A particle in a polyomino of 21 squares

· · A B · · ·
· C D E F G H
I J K L M N O
P Q R S T U ·

A to U are unit squares. Bound the lowest eigenvalue λ of the continuum −∇² in the lettered region, with ψ = 0 on its walls. Which shared edges matter most to the lower bound?

Bounds are rounded outwards (lower ones down, upper ones up). Gaps and losses come from the printed bounds.

Enlarging the region lowers λ, so the enclosing 7×4 box gives λ ≥ π²(1/49 + 1/16) ≥ 0.8182. Rounding it into a disc of the same area 21 also lowers it (Faber–Krahn), so λ ≥ 2.4048²π/21 ≥ 0.8651. Along a wall-to-wall chord of length ℓ, the kinetic energy is at least π²/ℓ² per unit probability. Summed over the axis-parallel chords through a point, 1/ℓ² is 1/49 + 1/16 = 65/784 in K and L; 1/36 + 1/16 = 13/144 in D, E, R and S; 1/49 + 1/9 = 58/441 in J, M and N; 1/36 + 1/9 = 5/36 in C, F, G, Q, T and U; 1/49 + 1/4 = 53/196 in I and O; 1/36 + 1/4 = 5/18 in H and P; and no less in A and B. So λ ≥ 65π²/784 ≥ 0.8182.

The inscribed 5×3 rectangle CDEFGJKLMNQRSTU gives λ ≤ 34π²/225 ≤ 1.492. A better trial state mixes the normalized ground states of four rectangles, each extended by zero: u₁ on CDEFGJKLMNQRSTU (5×3, level 1.492), u₂ on CDEFGHJKLMNO (6×2, level 2.742), u₃ on IJKLMNPQRSTU (6×2, level 2.742) and u₄ on ABDEKLRS (2×4, level 3.085). Where they overlap, (∫uᵢuⱼ, ∫∇uᵢ·∇uⱼ) is (0.770, 1.06) for u₁u₂ and u₁u₃; (0.657, 0.665) for u₁u₄; (0.280, −0.642) for u₂u₃; (0.526, 0.470) for u₂u₄; (0.429, 0.384) for u₃u₄. These are rounded to the safe side, and ψ = 10u₁ + 3u₂ + 3u₃ + 2u₄ has ∫ψ² ≥ 257.18 and ∫|∇ψ|² ≤ 363.388, so λ ≤ 1.413.

Hersch's method gives each shared edge its own number p, and adds p∫ψ² over that edge to the energy on one side and −p∫ψ² on the other, which changes nothing in total. Each square then separates into intervals with these Robin coefficients at their ends (∞ at walls), and λ is at least the lowest square's level. The table gives each interval's two coefficients and its ground state, with rounded constants and coordinates measured within the square, and adds up the exact levels, each rounded down.

square | x ends: ground state | y ends: ground state | level ≥
A | (∞, −0.09): sin(1.51x) | (−1.34, ∞): sinh(1.05(1−y)) | 2.284 − 1.093 = 1.191
B | (0.09, ∞): sin(1.63(1−x)) | (−1.44, ∞): sinh(1.20(1−y)) | 2.644 − 1.442 = 1.202
C | (∞, −1): x | (−0.57, ∞): sin(1.09(1−y)) | 1.184
D | (1, −0.08): cos(0.798x − 0.90) | (−0.25, 1.34): sin(0.740(1−y) + 0.50) | 0.636 + 0.548 = 1.184
E | (0.08, 0.63): cos(0.781x − 0.10) | (−0.26, 1.44): sin(0.756(1−y) + 0.48) | 0.609 + 0.571 = 1.180
F | (−0.63, 0.6): cosh(0.642(1−x) + 1.7) | (−0.4, ∞): sin(1.26(1−y)) | −0.413 + 1.598 = 1.185
G | (−0.6, 1.06): sinh(0.391(1−x) + 0.39) | (−0.51, ∞): sin(1.15(1−y)) | −0.153 + 1.333 = 1.180
H | (−1.06, ∞): sinh(0.427(1−x)) | (−0.5, ∞): sin(1.17(1−y)) | −0.183 + 1.358 = 1.175
I | (∞, −1.67): sinh(1.52x) | (0.57, ∞): sin(1.87(1−y)) | −2.300 + 3.486 = 1.186
J | (1.67, −0.56): sin(0.357x + 0.21) | (0.59, 0.57): cos(1.03y − 0.52) | 0.127 + 1.056 = 1.183
K | (0.56, −0.1): cos(0.591x − 0.76) | (0.68, 0.25): cos(0.910y − 0.64) | 0.349 + 0.827 = 1.176
L | (0.1, 0.25): cos(0.579x − 0.17) | (0.69, 0.26): cos(0.919y − 0.64) | 0.335 + 0.845 = 1.180
M | (−0.25, 0.66): cos(0.464x + 0.49) | (0.67, 0.4): cos(0.984y − 0.60) | 0.215 + 0.968 = 1.183
N | (−0.66, 1.64): sinh(0.278(1−x) + 0.17) | (0.93, 0.51): cos(1.12y − 0.69) | −0.078 + 1.254 = 1.176
O | (−1.64, ∞): sinh(1.48(1−x)) | (∞, 0.5): sin(1.84y) | −2.184 + 3.373 = 1.189
P | (∞, −1): x | (∞, −0.57): sin(1.09y) | 1.184
Q | (1, −0.47): sin(0.226x + 0.22) | (∞, −0.59): sin(1.06y) | 0.050 + 1.133 = 1.183
R | (0.47, −0.1): cos(0.536x − 0.72) | (∞, −0.68): sin(0.949y) | 0.286 + 0.900 = 1.186
S | (0.1, 0.22): cos(0.555x − 0.18) | (∞, −0.69): sin(0.935y) | 0.308 + 0.874 = 1.182
T | (−0.22, 0.65): cos(0.500x + 0.41) | (∞, −0.67): sin(0.963y) | 0.250 + 0.927 = 1.177
U | (−0.65, ∞): sin(0.990(1−x)) | (∞, −0.93): sin(0.455y) | 0.979 + 0.207 = 1.186

Hence λ ≥ 1.175, set by H. Subdividing tightens this. Each row below uses the optimal p on its grid for the lower bound, and Rayleigh–Ritz with piecewise biquadratic functions for the upper one. Graded parts grow as 1:3:5:… from both ends.

parts per side | numbers p | functions | lower | upper | gap/upper | time
1 | 31 | 63 | 1.182 | 1.251 | 5.5% | 10 ms
2 equal | 146 | 293 | 1.209 | 1.244 | 2.8% | 20 ms
4 equal | 628 | 1257 | 1.225 | 1.241 | 1.3% | 70 ms
8 equal | 2600 | 5201 | 1.2328 | 1.2397 | 0.56% | 0.3 s
8 graded | 2600 | 5201 | 1.2354 | 1.2392 | 0.31% | 0.3 s
16 graded | 10576 | 21153 | 1.2379 | 1.2391 | 0.097% | 1.5 s

The certificate's 1.175 closes 83% of the gap between Faber–Krahn's 0.8651 and the upper bound 1.2391.

The undivided squares give 1.182 with optimal p. Here one edge at a time is held at p = 0, a plain Neumann cut, and the others are re-optimized.

edge | size of its best p | λ ≥ | loss
B–E | 1.44 | 1.075 | 0.107
A–D | 1.34 | 1.096 | 0.086
L–S | 0.69 | 1.101 | 0.081
K–R | 0.68 | 1.116 | 0.066
C–D | 1.00 | 1.117 | 0.065
I–J | 1.67 | 1.129 | 0.053
M–T | 0.67 | 1.129 | 0.053
J–K | 0.56 | 1.136 | 0.046
E–F | 0.64 | 1.137 | 0.045
M–N | 0.66 | 1.139 | 0.043
N–O | 1.64 | 1.149 | 0.033
N–U | 0.94 | 1.155 | 0.027
F–M | 0.40 | 1.157 | 0.025
E–L | 0.27 | 1.161 | 0.021

No other edge costs more than the last row. The largest p, 1.67 at I–J, isn't the most needed: its two squares hold 5.0% of the best trial state, and those of B–E hold 12%.